A moment hierarchy for spins 1/2 on a polyhedron of 7 triangles, 3 quadrilaterals, 3 pentagons and 3 hexagons

All 19 sites have spin s = 1/2. H = Σ J Sᵢ·Sⱼ over 33 bonds:
J = 1 on the path 1–2–…–19, 1–3, 1–11, 2–14, 3–15, 3–16, 4–10, 5–7, 5–17, 5–18, 6–19, 8–10, 9–13, 10–12, 13–19, 14–19
It has 524,288 states and 6 site symmetries. Enclose its ground-state energy E₀.

Bounds are rounded outwards (lower ones down, upper ones up). Gaps and percentages come from the printed bounds.

Luttinger–Tisza. As a matrix, J + diag(μ) ⪰ 0 for μ = 1.89 on {1,7,8,11,16,17}, 2.15 on {2,6,9,12,15,18}, 2.32 on {3,5,10}, 3 on {4} and 2.76 on {13,14,19}. Then H + ½Σ μSᵢ² is a sum of squares, and E₀ ≥ −½Σ μ s(s+1) = −½(6×1.89×0.75 + 6×2.15×0.75 + 3×2.32×0.75 + 3×0.75 + 3×2.76×0.75) ≥ −15.9300. With s² instead, unentangled states have ⟨H⟩ ≥ −5.3100.

Or split H into solvable pieces and their symmetry images, and add up the minima. S(A) sums the spins on the sites A:
  S₄·S(3,5,10) ≥ −(1/2)×(3/2 + 1) = −1.25
  0.5 S₁₃·S(9,12,14) ≥ −0.5×(1/2)×(3/2 + 1) = −0.625 [6 images]
  0.5 S(1,2,3)² ≥ 0.5×(1/2)×(3/2) = 0.375; likewise S(3,15,16)², S(5,6,7)², S(5,17,18)², S(8,9,10)² and S(10,11,12)²
  S₁·S₁₁ ≥ −(1/2)×(1/2 + 1) = −0.75; likewise S₇·S₈ and S₁₆·S₁₇
Pairs in several pieces get their full J: 2×0.5 = 1 on 2–14, 13–14 (and pairs equivalent by symmetry). Subtract the squares' s(s+1) terms, 9×0.75 = 6.75. So E₀ ≥ −1.25 − 6×0.625 + 6×0.375 − 3×0.75 − 6.75 = −11.75. Luttinger–Tisza's optimum would make S₄·S(3,5,10) ≈ −2.25, below its minimum.

From above, couple spins of sizes a and b to c (a ⊗ b → c), step by step. In a coupled state Sᵢ acts as gᵢS(A) (projection theorem), with g = 1 at first. Joining A to B adds the energy K times the product S(A)·S(B), where K = Σ J gᵢgⱼ over the bonds between them:
  Align S(2,15) to 1: g = 1/2.
  Align S(5,19) to 1: g = 1/2.
  Align S(6,18) to 1: g = 1/2.
  Align S(9,12) to 1: g = 1/2.
  Align S(10,13) to 1: g = 1/2.
  S₁ with S₁₁, 1/2 ⊗ 1/2 → 0: product (0 − 0.75 − 0.75)/2 = −0.75, K = 1, energy −0.75.
  S₇ with S₈, 1/2 ⊗ 1/2 → 0: product (0 − 0.75 − 0.75)/2 = −0.75, K = 1, energy −0.75.
  S₁₆ with S₁₇, 1/2 ⊗ 1/2 → 0: product (0 − 0.75 − 0.75)/2 = −0.75, K = 1, energy −0.75.
  S(9,12) with S(10,13), 1 ⊗ 1 → 0: product (0 − 2 − 2)/2 = −2, K = 4×1×(1/2)×(1/2) = 1, energy −2.
  S(5,19) with S(6,18), 1 ⊗ 1 → 0: product (0 − 2 − 2)/2 = −2, K = 4×1×(1/2)×(1/2) = 1, energy −2.
  S(2,15) with S₁₄, 1 ⊗ 1/2 → 1/2: product (0.75 − 2 − 0.75)/2 = −1, K = 2×1×(1/2) = 1, energy −1; g scales by (2 − 1)/0.75 = 4/3 and −1/3.
  S(2,14,15) with S₄, 1/2 ⊗ 1/2 → 1: product (2 − 0.75 − 0.75)/2 = 0.25, K = 0, energy 0; g scales by 1/2 and 1/2.
  S(2,4,14,15) with S₃, 1 ⊗ 1/2 → 1/2: product (0.75 − 2 − 0.75)/2 = −1, K = 2×1×(1/3) + 1×(1/2) = 7/6, energy −7/6.
So E₀ ≤ −3×0.75 − 2×2 − 1 − 7/6 = −101/12, with S = 1/2 carried by S(2,3,4,14,15).

Matrix-product states of spin 1/2 keeping 10, 30, 100 and 251 multiplets (3 s) certify E₀ ≤ −9.2108, −9.3235, −9.3324 and −9.3324. From below, minimize ⟨H⟩ over moments that obey ⟨O†O⟩ ≥ 0 for O in a growing span of operators, and two commutator conditions that any ground state meets. Quadratics are Sᵢ·Sⱼ, Sᵢ×Sⱼ and the symmetric traceless tensors SᵢᵃSⱼᵇ. Gaps are relative to the best trial energy, −9.3324:
  the identity and the 19 spins, which is Luttinger–Tisza with the best μ (34 moments, <0.1 s): E₀ ≥ −15.8952, gap 70%
  + quadratics on the 33 bonds (271 moments, 0.1 s): E₀ ≥ −10.1956, gap 9.2%
  + quadratics on 93 pairs within distance 2 (1410 moments, 3 s): E₀ ≥ −9.9304, gap 6.4%
  + ⟨[H, Sᵢ·Sⱼ×Sₖ]⟩ = 0 on connected sites (1410 moments, 2 s): E₀ ≥ −9.9117, gap 6.2%
  + ⟨[O†, [H, O]]⟩ ≥ 0 on bonds (1410 moments, 3 s): E₀ ≥ −9.8241, gap 5.3%
So −0.51706 ≤ E₀/19 ≤ −0.49117. Entanglement gains at least −5.31 + 9.3324 = 4.0224, and the enclosure's width, 0.4917, is 12% of that.

The quadratics gain 5.9648 in reaching −9.9304. That bound falls to −9.9871 (under 1% of the gain lost) without Sᵢ·Sⱼ, falls to −10.1451 (4% of the gain lost) without Sᵢ×Sⱼ and falls to −9.9407 (under 1% of the gain lost) without the tensors.

Uncertified mean ⟨Sᵢ·Sⱼ⟩ in the last relaxation (trial state in brackets), for 51 of the 171 pairs:
  distance 1: −0.258 (−0.151) on 6 pairs like 1–2, −0.078 (−0.037) on 6 pairs like 1–3, −0.583 (−0.664) on 3 pairs like 1–11, −0.310 (−0.374) on 6 pairs like 2–3, −0.436 (−0.438) on 6 pairs like 2–14, −0.369 (−0.317) on 3 pairs like 3–4, −0.159 (−0.129) on 3 pairs like 13–14
  distance 2: 0.010 (−0.002) on 6 pairs like 1–4
  distance 3: −0.014 (0.0003) on 6 pairs like 1–5
  distance 4: −0.008 (−0.005) on 6 pairs like 1–6
The pieces' gap of 26% arises as the trial state's unrounded correlations give S₄·S(3,5,10) ≈ −0.95 against −1.25, 0.5 S₁₃·S(9,12,14) ≈ −0.50 against −0.625, 0.5 S(1,2,3)² ≈ 0.56 against 0.375 and S₁·S₁₁ ≈ −0.66 against −0.75.

With ⟨H⟩ at most the trial energy, quadratics and commutators certify that in any ground state ⟨Sᵢ·Sⱼ⟩, averaged over the 6 pairs like 1–3, is in [−0.343, 0.113], which leaves its sign open. Likewise S(S+1) ≤ 6.6, so the total spin is at most 3/2.